Weighted cluster bounds for the t–J model on the martini lattice at n = 7/8

Spin-½ electrons move on an infinite two-dimensional lattice with sites A, B, C and D in each cell, and the operators c are projected so that no site is doubly occupied. Each cell's bonds, with the far end's cell offset in brackets, are of two types:
  α (spokes): A–B, C–A(1,0), D–A(0,1)
  β (triangles): B–C, B–D, C–D
Each site has three bonds.

  H = Σ_bonds [−t T_ij + J(S_i·S_j − (1/4) n_i n_j)],

with T_ij = Σ_σ (c†_iσ c_jσ + h.c.), n_i = n_i↑ + n_i↓ and S_i the spin at i. Here t = 1 and J = 1. There are n = 7/8 electrons per site, or 7/2 per cell, and e is the ground-state energy per site. How well do clusters of 2 to 10 sites bound e from below?

Bounds are rounded outwards (lower ones down, upper ones up), and a tiny safety margin can shift even round values. Unless stated otherwise, gaps and percentages come from the printed numbers.

Single bonds. First write H as a sum of two-site operators h.
  α, 3 per cell (1 = A, 2 = B): h = −T_12 + S_1·S_2 − 0.25 n_1 n_2. With N = 0 to 2 electrons the lowest levels are 0, −1 and −1.
  β, 3 per cell (1 = B, 2 = C): the same h as α.
The minima add, so e ≥ [3 × (−1) + 3 × (−1)]/4 = −1.5000.

Upper bounds come from trial states. Uncorrelated sites, filled at random, have energy −147/512. A Fermi sea with one fixed spin direction on each site in a tripled cell (a net spin of 0.07 per site, densities that differ by up to 0.53 on equivalent sites) gives e ≤ −0.6577. Separate strips holding 11/12 of the bonds, in matrix-product states of bond dimension 120, give e ≤ −0.9545. A gap is the distance from a lower bound to −0.9545, relative to the energy −147/512 + 0.9545 ≈ 0.6674 gained over the uncorrelated sites.

Anderson's clusters. Averaging a ground state over the lattice's symmetries keeps its energy and gives equivalent terms equal means. The equivalent sites are B ~ C ~ D. So if a cluster operator h has the same total coefficient, for each type of term, as one cell of H − μ Σ n_i, then 4e − 3.5μ = ⟨h⟩, which is at least the lowest level λ of h over all sectors of particle number and Sᶻ. Each bound has its own best μ, and a cluster's means refer to a mixture of the lowest states of h with the right density. The table gives the lower bound on e when each total is shared equally, and when the shares are optimized. Sites are named by position, so B10 is site B of cell (1,0).
row | sites | shape | bonds | largest sector | equal weights | optimized | gap | seconds
(a) | A00 B00 C00 | path | 1α 1β | 6 | −1.2676 | −1.2672 | 47% | <0.1
(b) | A00 B00 C00 D00 | triangle, one dangling site | 1α 3β | 12 | −1.1921 | −1.1019 | 22% | <0.1
(c) | A00 B00 C00 D00 A01 | triangle, two dangling sites | 2α 3β | 30 | −1.1153 | −1.0839 | 19% | <0.1
(d) | A00 B00 C00 D00 A01 A10 | triangle, three dangling sites | 3α 3β | 90 | −1.0711 | −1.0711 | 17% | <0.1
(e) | B00 C00 D00 A01 B01 C01 D01 | two triangles | 2α 6β | 210 | −1.1426 | −1.0605 | 16% | 0.2
(f) | A00 B00 C00 D00 A01 B01 A10 | triangle, four dangling sites | 4α 3β | 210 | −1.1016 | −1.0589 | 16% | 0.3
(g) | B01 C01 D01 B10 C10 D10 A11 B11 | two triangles, one dangling site | 3α 6β | 560 | −1.0676 | −1.0268 | 11% | 0.5
(h) | A01 B01 C01 D01 A02 D10 A11 B11 | triangle, five dangling sites | 5α 3β | 560 | −1.1021 | −1.0237 | 10% | 0.7
(i) | B01 C01 D01 B10 C10 D10 A11 B11 C11 | two triangles, two dangling sites | 3α 7β | 1680 | −1.0930 | −1.0258 | 11% | 1
(j) | A01 B01 C01 D01 A10 B10 C10 D10 A11 | two triangles, two dangling sites | 4α 6β | 1680 | −1.0888 | −1.0552 | 15% | 1
(k) | B01 C01 D01 B10 C10 D10 A11 B11 C11 D11 | three triangles | 3α 9β | 4200 | −1.0516 | −1.0210 | 10% | 3
(l) | A01 B01 C01 D01 A10 B10 C10 D10 A11 B11 | two triangles, three dangling sites | 5α 6β | 4200 | −1.0713 | −1.0183 | 9.6% | 7
With equal weights (e), (f), (h), (i), (j) and (l) each lose to some smaller cluster. Optimized, (g) with 8 sites beats every equal-weight row. At equal size, optimized (f) beats (e), (h) beats (g) and (l) beats (k) despite having fewer bonds.

Number the sites as listed, from 1. Row (a) has bonds α 12, β 23. Its optimized weights, at μ = 1.14, round to
  h = −3 T_12 − 3 T_23 + 3 S_1·S_2 + 3 S_2·S_3 − 0.75 n_1 n_2 − 0.75 n_2 n_3 − 1.14 n_1 − 1.92 n_2 − 1.5 n_3.
With 0, 1, 2, … electrons the lowest levels are about 0.00, −5.88, −9.057, −9.060. The proved minimum gives e ≥ [−9.0601 + 1.14 × 3.5]/4 ≥ −1.2676. A separate certificate, not shown, has less rounded coefficients, and its own minimum over all particle numbers gives −1.2672.

Row (b) has bonds α 12, β 23 24 34. Its optimized weights, at μ = 0.82, round to
  h = −3 T_12 − 2.79(T_23 + T_24)/2 − 0.21 T_34 + 3 S_1·S_2 + 2.67(S_2·S_3 + S_2·S_4)/2 + 0.33 S_3·S_4 − 0.75 n_1 n_2 − 0.75(n_2 n_3 + n_2 n_4)/2 − 0.82 n_1 − 1.08 n_2 − 1.38(n_3 + n_4)/2.
The levels are about 0.00, −4.55, −6.89, −7.275, −7.282. The proved minimum gives e ≥ [−7.2817 + 0.82 × 3.5]/4 ≥ −1.1030. A separate certificate with less rounded coefficients gives −1.1019.

Row (c) has bonds α 12 45, β 23 24 34. Its optimized weights, at μ = 0.66, round to
  h = −3(T_12 + T_45)/2 − 1.44(T_23 + T_34)/2 − 1.56 T_24 + 3(S_1·S_2 + S_4·S_5)/2 + 1.52(S_2·S_3 + S_3·S_4)/2 + 1.48 S_2·S_4 − 0.75(n_1 n_2 + n_4 n_5)/2 − 0.38(n_2 n_3 + n_3 n_4)/2 − 0.37 n_2 n_4 − 0.66(n_1 + n_5)/2 − 1.44(n_2 + n_4)/2 − 0.54 n_3.
The levels are about 0.00, −3.38, −5.67, −6.41, −6.647, −6.645. The proved minimum gives e ≥ [−6.6473 + 0.66 × 3.5]/4 ≥ −1.0844. A separate certificate with less rounded coefficients gives −1.0839.

Row (h) has bonds α 12 37 45 67 78, β 23 24 34. In its certificate, at μ = 1.21, h is the sum over rows of the coefficient times the average of the operators.
operators | equal share | mean at equal shares (uncertified) | optimized coefficient, rounded
T_ij on α bonds, total −3:
  T_12, T_45 | 2/5 | 0.23 | −0.69
  T_37 | 1/5 | 0.20 | −0.69
  T_67, T_78 | 2/5 | 0.03 | −1.62
T_ij on β bonds, total −3:
  T_23, T_34 | 2/3 | 0.49 | −1.82
  T_24 | 1/3 | 0.44 | −1.18
S_i·S_j on α bonds, total 3:
  S_1·S_2, S_4·S_5 | 2/5 | −0.24 | 0.78
  S_3·S_7 | 1/5 | −0.09 | 1.06
  S_6·S_7, S_7·S_8 | 2/5 | −0.46 | 1.16
n_i n_j on α bonds, total −0.75:
  n_1 n_2, n_4 n_5 | 2/5 | 0.70 | −1.06
  n_3 n_7 | 1/5 | 0.70 | 0.97
  n_6 n_7, n_7 n_8 | 2/5 | 0.95 | −0.66
S_i·S_j on β bonds, total 3:
  S_2·S_3, S_3·S_4 | 2/3 | −0.26 | 2.01
  S_2·S_4 | 1/3 | −0.17 | 0.99
n_i n_j on β bonds, total −0.75:
  n_2 n_3, n_3 n_4 | 2/3 | 0.50 | 0.56
  n_2 n_4 | 1/3 | 0.53 | −1.31
n_i on A, total −1.21:
  n_1, n_5 | 2/3 | 0.94 | 0.83
  n_7 | 1/3 | 0.96 | −2.04
n_i on B, C and D, total −3.63:
  n_2, n_4 | 2/5 | 0.76 | −0.44
  n_3 | 1/5 | 0.74 | −3.21
  n_6, n_8 | 2/5 | 1.00 | 0.02
The levels are about 0.00, −4.10, −6.46, −7.74, −8.320, −8.331, −8.334, −8.329, −8.328. The proved minimum gives e ≥ [−8.3340 + 1.21 × 3.5]/4 ≥ −1.0248. A separate certificate with less rounded coefficients gives −1.0237. Equal weights let ⟨S_3·S_7⟩ exceed ⟨S_6·S_7⟩ by 0.37, and the optimum brings both to about −0.31.

Reweighting (h) gains 0.0784, or 53% of its gap at equal weights. By the unrounded bounds of separate runs, reweighting only n_i gives 79% of that gain, only n_i n_j gives 71%, only S_i·S_j gives 57% and only T_ij gives 38%. Reweighting all but n_i gives 97%, all but n_i n_j gives over 99%, all but S_i·S_j gives 85% and all but T_ij gives 98%.

The gap 0.0692 of (h) splits among the terms of H by the difference of their uncertified means:
term | coefficient per site | mean in the bound | in the best trial state | part of the gap
T_ij on α bonds | −0.75 | 0.190 | 0.134 | 0.042
T_ij on β bonds | −0.75 | 0.270 | 0.278 | −0.006
S_i·S_j on α bonds | 0.75 | −0.307 | −0.269 | 0.029
n_i n_j on α bonds | −0.1875 | 0.781 | 0.796 | −0.003
S_i·S_j on β bonds | 0.75 | −0.222 | −0.215 | 0.005
n_i n_j on β bonds | −0.1875 | 0.721 | 0.710 | 0.002

Result: −1.0183 ≤ e ≤ −0.9545, a gap of 9.6%. The lower bound comes from row (l), by a separate certificate that is not shown. The best mean-field energy found, −0.6577, is too high by 0.2968 to 0.3606.